Particular solutions in a convex pentagon

The vertices are A(0, 0), B(2, 0), C(2, 1), D(1, 2) and E(0, 1), anticlockwise. Enclose the lowest eigenvalues of the continuum −∇² with hard walls.

Bounds are rounded outwards (lower ones down, upper ones up), and the relative error ε is rounded up.

In polar coordinates about a corner, with θ = 0 on the next side and continuous across the polygon, write [ν] = J_ν(2.57r) sin νθ. If ν is a multiple of 180°/angle, this vanishes on both adjacent sides. The sum u of the terms below solves −∇²u = 2.57²u exactly, and is fitted to be small on the walls. Every fit starts from an accurate finite-element estimate of the level.

corner | angle | terms | r, θ at (1, 0.8) | value there
A | 90° | −0.62[2] + 0.25[4] | 1.281, 38.7° | −0.2710
B | 90° | −0.62[2] − 0.25[4] | 1.281, 51.3° | −0.2710
C | 135° | 1.69[4/3] + 0.94[8/3] − 1.19[4] | 1.020, 56.3° | 1.0657
D | 90° | −1.22[2] | 1.200, 45.0° | −0.5934
E | 135° | 1.69[4/3] − 0.94[8/3] − 1.19[4] | 1.020, 78.7° | 1.0657

side | u at its midpoint, corner by corner | proved bound on its size along the side
AB | −0.00098 + 0.00181 − 0.00098 = −0.00015 | 0.0018
BC | 0.0988 − 0.0814 − 0.0165 = 0.0009 | 0.0031
CD | 0.0637 − 0.1992 + 0.1409 = 0.0054 | 0.0074
DE | −0.1992 + 0.0637 + 0.1409 = 0.0054 | 0.0074
EA | 0.0988 − 0.0165 − 0.0814 = 0.0009 | 0.0031

On the disc of radius 0.8 about (1, 0.8), the angular mean of u is 0.996 J₀(2.57r), whose square integrates to 0.996²π×0.8²(J₀² + J₁²), with J₀ = 0.192 and J₁ = 0.572 at the rim. So ‖u‖ ≥ 0.852. Then ε = (wall maximum)√area/‖u‖ ≤ 0.0074√3/0.852 ≤ 0.016, and Moler–Payne puts a level between 2.57²/(1 ± ε), in [6.50, 6.72]. It is λ₁, since finite elements prove λ₂ ≥ 15.0. Longer sums, with the wavenumber refitted, give:

terms | relative error ε | lower | upper | time
16 | 0.0025 | 6.604 | 6.638 | 0.1 s
24 | 0.00017 | 6.6197 | 6.6220 | 0.1 s
32 | 5.7×10⁻⁷ | 6.6208254 | 6.6208330 | 0.2 s

With one corner left out and all 32 terms placed at the others, ε is 0.014 without C (ν = 4/3), 0.014 without E (ν = 4/3), 9.8×10⁻⁷ without A (ν = 2), 9.8×10⁻⁷ without B (ν = 2) and 6.7×10⁻⁷ without D (ν = 2).

Higher levels are enclosed in the same way, and numbered by finite-element bounds on their neighbours.

level | the one before ≤ | the next ≥ | ε, 32 terms | enclosure
2 | 6.63 | 17.1 | 3.4×10⁻⁵ | 15.1967 to 15.1978
3 | 15.2 | 27.7 | 4.3×10⁻⁵ | 17.3492 to 17.3508
4 | 17.4 | 29.0 | 3.8×10⁻⁵ | 28.2034 to 28.2056